Temple's inequality for a cosh-type well on the line

A particle on the line has H = −d²/dx² + V with V = (1/2) cosh⁴x + cosh²x − 8 sech⁴x (ħ²/2m = 1). E₀ is its lowest energy. Enclose E₀ from the mean and variance of H in simple states, with a proved bound on the next level.

Bounds are rounded outwards (lower ones down, upper ones up), and energy variances are rounded up. Gaps and percentages come from the rounded numbers as printed.

The ground state has no node, so work among even states. Put y = sech²x ∈ (0, 1], so that y′ = −2y tanh x, tanh²x = 1 − y and V = 1/(2y²) + 1/y − 8y².

Let E₁ be the next level in this sector. The Pöschl–Teller potential V₀ = −20y has levels eₙ = −(4 − 2n)² for n < 2, and a continuum from 0. Since
  y²(V − V₀ − 12) = 1/2 + y − 12y² + 20y³ − 8y⁴ = (y − 1/2)²[y(12 − 8y) + 2] ≥ 0
min–max gives E₁ ≥ −4 + 12 = 8.

If E₁ ≥ ρ, then (H − E₀)(H − ρ) ≥ 0, so a state of mean energy η < ρ and variance σ² gives Temple's bounds η − σ²/(ρ − η) ≤ E₀ ≤ η. Take ρ = 8.

For ψ = φ = (sech x)^(9/2), (H + 81/4)ψ = (1/(2y²) + 1/y + 99y/4 − 8y²)φ. Averaging over the normalized φ², ⟨yⁿ⁺¹⟩/⟨yⁿ⟩ = (2n + 9)/(2(n + 5)), so ⟨1/y⁴⟩ = 128/35, ⟨1/y³⟩ = 64/35, ⟨1/y²⟩ = 48/35, ⟨1/y⟩ = 8/7, ⟨y⟩ = 9/10, ⟨y²⟩ = 33/40, ⟨y³⟩ = 429/560 and ⟨y⁴⟩ = 1287/1792. Then
  (ψ, (H + 81/4)ψ) = ⟨1/(2y²) + 1/y + 99y/4 − 8y²⟩ = 24/35 + 8/7 + 891/40 − 33/5 = 4901/280
  ‖(H + 81/4)ψ‖² = ⟨1/(4y⁴) + 1/y³ + 1/y² + 99/(4y) + 83/2 − 16y + 9801y²/16 − 396y³ + 64y⁴⟩ = 32/35 + 64/35 + 48/35 + 198/7 + 83/2 − 72/5 + 323433/640 − 42471/140 + 1287/28 = 196777/640
so η = −81/4 + 4901/280 = −769/280 and σ² = 196777/640 − (4901/280)² < 1.09. Thus E₀ ≥ −769/280 − 1.09/(8 + 769/280) > −2.848.

So −2.848 ≤ E₀ ≤ −2.746, a gap of 2.8% of the zero-point energy (3.69). Numerically (uncertified) E₀ ≈ −2.8062. On the same scale the lower bound misses it by 1.1%, and the upper by 1.6%. With the numerical E₁ ≈ 10.03 for ρ, this state would give about −2.8317 (uncertified).